The order of 2 forms of ClGeH, by two-sided energy bounds

A. HGeCl lies in the yz plane, with z pointing from Ge to Cl and H on the +y side. It has Ge–H = 1.61 Å, Ge–Cl = 2.21 Å and ∠HGeCl = 95°. Its state is the lowest ¹A′ in Cs, from 15a′² 16a′² 17a′² 6a″² 18a′² 19a′².
B. HGeCl lies in the yz plane, with z pointing from Ge to Cl and H on the +y side. It has Ge–H = 1.57 Å, Ge–Cl = 2.19 Å and ∠HGeCl = 115°. Its state is the lowest ³A″ in Cs, from 15a′² 16a′² 17a′² 6a″² 18a′² 19a′¹ 7a″¹.

At each geometry Ĥ is the Coulomb Hamiltonian of 12 electrons (38 more are frozen) in 9 orbitals: the highest occupied orbitals of restricted Hartree–Fock in cc-pVTZ, and the virtual combinations that complete the STO-3G space by largest overlap. Its rounded integrals define a finite-basis problem, not the continuum one. Bound the energy differences, in mEh, from k Lanczos steps on each Hartree–Fock (HF) determinant. Bounds are rounded outwards. Widths are taken from the printed bounds; other table entries, intermediate steps and diagnostics use unrounded values.

As exceptions, Ritz differences, bounds on differences and percentages based on them come from bounds that are already rounded. The percentage after “at least” is rounded down.

Count each spectrum from its own HF energy (−2535.525 Eh for A), so that the first Lanczos element is a₁ = 0. Later diagonal elements are a_k, and off-diagonal ones b_k. β is the second level rounded down, proved by an untimed Cholesky factorization of the whole matrix with its lowest state lifted. Percentages are the largest uncertified weights of excitations.
form | HF energy | states | second level | β | largest part of b₁² | b₁ | a₂ | b₂
A | 0 | 1316 | 83% 6a″ → 7a″ | 223 | 9.4% 19a′² → 21a′² | 201.67 | 1141.05 | 492.39
B | 41.8939 | 1722 | 81% 18a′ → 19a′ | 154 | 11% 16a′² → 21a′² | 173.56 | 1192.52 | 463.08

The lowest Ritz value U is an upper bound, and Temple's U − σ²/(β − U) a lower one. Lehmann's, the best from the same moments, is the lowest level after adding the diagonal element that makes β an eigenvalue. Take k = 2. For A, U = 1141.05/2 − √(1141.05²/4 + 201.67²) ≈ −34.59, with the residual σ = 492.39×34.59/√(201.67² + 34.59²) = 83.24, so Temple gives −34.59 − 83.24²/257.59 ≈ −61.5. Lehmann's extra element is 223 + 492.39²/(1141.05 − 223 + 201.67²/223) = 443.3, which gives −57.1. For B, U = 1192.52/2 − √(1192.52²/4 + 173.56²) ≈ −24.75, with the residual σ = 463.08×24.75/√(173.56² + 24.75²) = 65.37, so Temple gives −24.75 − 65.37²/178.75 ≈ −48.7. Lehmann's extra element is 154 + 463.08²/(1192.52 − 154 + 173.56²/154) = 327.8, which gives −45.5.

To enclose the difference between B and A (uncertified, 54.01), start from that of the HF energies, add a bound on the first one's correlation energy, and subtract the opposite bound on the second's. The correlation energies shown use Lehmann's bound:
k | ms | correlation, A | correlation, B | Ritz difference (no bound) | Temple | Lehmann | width/difference
1 | 5 | [−182.4, 0] | [−195.6, 0] | 41.9 | [−153.8, 224.3] | [−153.8, 224.3] | 7.0
2 | 9 | [−57.1, −34.5] | [−45.5, −24.7] | 51.7 | [27.6, 78.7] | [30.8, 74.3] | 0.81
3 | 14 | [−44.2, −38.7] | [−31.9, −27.3] | 53.29 | [47.1, 61.1] | [48.6, 58.8] | 0.19
4 | 19 | [−41.7, −39.7] | [−29.6, −27.9] | 53.69 | [50.8, 57.4] | [51.9, 55.7] | 0.070
6 | 28 | [−40.74, −40.30] | [−28.60, −28.24] | 53.95 | [53.13, 55.08] | [53.59, 54.40] | 0.015
8 | 37 | [−40.56, −40.44] | [−28.45, −28.33] | 54.00 | [53.66, 54.38] | [53.88, 54.13] | 0.0046
10 | 47 | [−40.520, −40.493] | [−28.406, −28.373] | 54.01 | [53.880, 54.097] | [53.980, 54.041] | 0.0011

Against the uncertified −40.51 and −28.39, the printed upper bounds at k = 4 are off by 0.81 and 0.49, which cancel to 0.32 in their difference. In the enclosure they add, along with Lehmann's 1.19 and 1.21, to 3.7 before its own rounding. The first row to prove that B lies above A is k = 2. Correlation within this space raises the difference by at least 28%.

form | largest weights (uncertified) | correlation, k = 10 | above A | kJ/mol | CCSD(T), kJ/mol
A | 95% RHF | [−40.520, −40.493] | 0 | 0 | 0
B | 97% ROHF | [−28.406, −28.373] | [53.980, 54.041] | [141.72, 141.89] | 160.7

No other symmetry of the same spin in this space falls below these bounds. The last column, uncertified, correlates the valence electrons in all of cc-pVTZ. It puts B 13% above the middle of its interval, an effect of the small space that the bounds do not cover.